Two-electron density-matrix bounds for NiCu, (5e, 4o)

The bond length is set to 2.23 Å. H is the Coulomb Hamiltonian of 5 electrons in the 4 natural orbitals of a ²A₂ CASSCF/def2-SVP solution, with 26 inner orbitals (13 a₁, 1 a₂, 6 b₁, 6 b₂) kept full. This finite model is defined by its integrals in double precision, and its lower bounds say nothing about the continuum.

Orbitals (C2v labels; main atomic weights):
1 (a₁): σ*; Ni 3d 83%, Cu 3d 14%
2 (a₁): σ; Cu 4s 49%, Ni 4s 49%
3 (a₂): Ni 3dδ
4 (a₁): σ*; Cu 4s 50%, Ni 4s 48%

The determinant Φ with occupations |2210⟩ and unpaired spins up lies at −3145.2745 hartree. E is H's lowest doublet eigenvalue, in millihartree (mEh) from there, and −E will be called the correlation energy. How closely does each positivity condition bound E, and what does it forbid?

Energy bounds are rounded outwards (lower ones down, upper ones up). The gaps and percentages that follow come from the printed numbers, and are rounded up where marked ≤.

⟨H⟩ is linear in the one- and two-electron density matrices (the moments), so its minimum under conditions that every state obeys is a lower bound, here certified in interval arithmetic. The minimizing moments are called the optimum. With annihilators a, occupations n = a†a and their total N, ⟨B†B⟩ ≥ 0 for any linear combination B of monomials aa (D), a†a† (Q) or a†a (G). For aaa (T1), the three-electron terms cancel in ⟨B†B + BB†⟩ ≥ 0. With S_z = S = 1/2, the sum rules are ⟨X(N↑ − 3)⟩ = ⟨X(N↓ − 2)⟩ = ⟨XS₊⟩ = 0 for X = 1 or a†a. They fix 3 ↑↑, 6 ↑↓ and 1 ↓↓ electron pairs, and 0, 2 and 1 hole pairs. The 114 distinct moments fill blocks of these sizes.
operators | A₁ | A₂
D, Q, ΔS_z = 0 | 10 | 6
D, Q, ΔS_z = ±1 | 3 | 3
G, ΔS_z = 0 | 20 | 12
G, ΔS_z = ±1 | 10 | 6
T1, ΔS_z = ±1/2 | 12 | 12
T1, ΔS_z = ±3/2 | 1 | 3

H couples Φ by V = 53 mEh to a function with occupations |2012⟩ that lies Δ = 289 above it, so those two alone reach about Δ/2 − √(V² + Δ²/4) = −9.4. Full CI (9 ²A₂ functions) gives a state Ψ with the leading weights |2210⟩ 0.965, |2012⟩ 0.031, |2111⟩ 0.0033, |1211⟩ 0.00028, |0212⟩ 0.00023 and occupations 1.999, 1.935, 1.000, 0.066. Ψ proves E ≤ −10.1274 and is numerically exact, so a lower bound's gap to that is its own slack.

In the ladder, Pauli caps each spin orbital at one electron. An eigenvalue is the least value of a condition's mean square over B with coefficients of norm 1, and the last column has those below −10⁻⁵ of the next two conditions, at each optimum.
conditions | E ≥ | gap | gap over −E | seconds | eigenvalues
D | −1191 | 1180.8726 | 11660% | 0.01 | Q −1.5, G −3.8
D+Pauli | −983 | 972.8726 | 9606% | 0.01 | Q −0.99, G −2.7
DQ | −100.0 | 89.8726 | 887% | 0.02 | G −0.49, T1 −0.35
DG | −11.440 | 1.3126 | 13% | 0.03 | Q −0.021, T1 −0.020
DQG | −10.1676 | 0.0402 | 0.40% | 0.04 | T1 −0.00040
DQG+T1 | −10.1275 | 0.0001 | ≤ 0.00099% | 0.06 | –

D alone lets orbital 3 [Ni 3dδ] hold 2.50 electrons, and Pauli closes 18% of the D gap.

The D+Pauli optimum violates Q, for example on orbital 3 [Ni 3dδ]. For B = a†₃↑a†₃↓, B†B = (1−n₃↑)(1−n₃↓) = 1 − n₃↑ − n₃↓ + n₃↑n₃↓ has the rounded mean 0.000 in Ψ, but −0.991 in that optimum. In all, Q closes 91% of the D+Pauli gap. Imposing this inequality alone gives E ≥ −847, or 15% of the gain from Q.

The DQ optimum violates G, for example on orbitals 2 [σ], 3 [Ni 3dδ] and 4 [σ*]. Take B₁ = a†₃↑a₂↓ and B₂ = a†₃↑a₄↓.
rounded mean of | Ψ | DQ
B₁†B₁ = n₂↓(1−n₃↑) = n₂↓ − n₂↓n₃↑ | 0.000 | 0.085
B₂†B₂ = (1−n₃↑)n₄↓ = n₄↓ − n₃↑n₄↓ | 0.000 | −0.084
B₁†B₂ = (1 − n₃↑)a†₂↓a₄↓ | 0.000 | 0.285
The last column's −0.084 for B₂ is already impossible, and the cross term makes it worse. For B = B₁ − B₂, ⟨B†B⟩ = 0.085 − 0.084 − 2×0.285 = −0.569, against 0.000 in Ψ. In all, G closes 99.96% of the DQ gap. Imposing this 2×2 block alone gives E ≥ −85.0, or 17% of the gain from G. All of G on these 3 orbitals gives E ≥ −11.055, or 99.0% of that gain.

The DG optimum violates Q, for example on orbitals 2 [σ] and 4 [σ*]. Take B₁ = a†₄↑a†₄↓ and B₂ = a†₂↑a†₂↓.
rounded mean of | Ψ | DG
B₁†B₁ = (1−n₄↑)(1−n₄↓) = 1 − n₄↑ − n₄↓ + n₄↑n₄↓ | 0.965 | 0.953
B₂†B₂ = (1−n₂↑)(1−n₂↓) = 1 − n₂↑ − n₂↓ + n₂↑n₂↓ | 0.031 | 0.027
B₁†B₂ = a₄↓a₄↑a†₂↑a†₂↓ = a†₂↑a†₂↓a₄↓a₄↑ | −0.173 | −0.178
For B = B₁ + 5B₂, the last column gives ⟨B†B⟩ = 0.953 + 25×0.027 − 10×0.178 = −0.152, against 0.010 in Ψ. In all, Q closes 97% of the DG gap. Imposing this 2×2 block alone gives E ≥ −10.809, or 50% of the gain from Q. All of Q on these 2 orbitals gives E ≥ −10.618, or 65% of that gain.

The DQG optimum violates T1, for example on orbitals 1 [σ*], 2 [σ] and 4 [σ*]. Take B₁ = a₂↓a₁↓a₁↑ and B₂ = a₄↓a₄↑a₂↓ (braces are anticommutators).
rounded mean of | Ψ | DQG
{B₁†, B₁} = n₁↑n₁↓n₂↓ + (1−n₁↑)(1−n₁↓)(1−n₂↓) = 1 − n₁↑ − n₁↓ − n₂↓ + n₁↑n₁↓ + n₁↑n₂↓ + n₁↓n₂↓ | 0.9656 | 0.9654
{B₂†, B₂} = n₂↓n₄↑n₄↓ + (1−n₂↓)(1−n₄↑)(1−n₄↓) | 0.0002 | 0.0000
{B₁†, B₂} = [n₂↓ + (1−n₂↓)]a†₁↑a†₁↓a₄↓a₄↑ = a†₁↑a†₁↓a₄↓a₄↑ | −0.0150 | −0.0178
For B = B₁ + 33B₂, the last column gives ⟨B†B + BB†⟩ = 0.9654 + 1089×0.0000 − 66×0.0178 = −0.2094, against 0.1934 in Ψ. In all, T1 closes 99.8% of the DQG gap. Imposing this 2×2 block alone gives E ≥ −10.1284, or 98% of the gain from T1. All of T1 on these 3 orbitals gives E ≥ −10.1275, or 100% of that gain.

The optima's moments, here and above, are uncertified. In this selection, n with no arrow counts both spins.
rounded mean of | Ψ | DQG+T1 | DQG | DQ
n₁ | 1.999 | 1.999 | 1.999 | 1.505
n₂ | 1.935 | 1.935 | 1.934 | 1.418
n₃ | 1.000 | 1.000 | 1.000 | 1.000
n₄ | 0.066 | 0.066 | 0.067 | 1.077
a†₄↑a†₄↓a₂↓a₂↑ | −0.173 | −0.173 | −0.173 | 0.011
a†₄↑a†₄↓a₁↓a₁↑ | −0.015 | −0.015 | −0.018 | −0.031

So −10.1275 ≤ E ≤ −10.1274.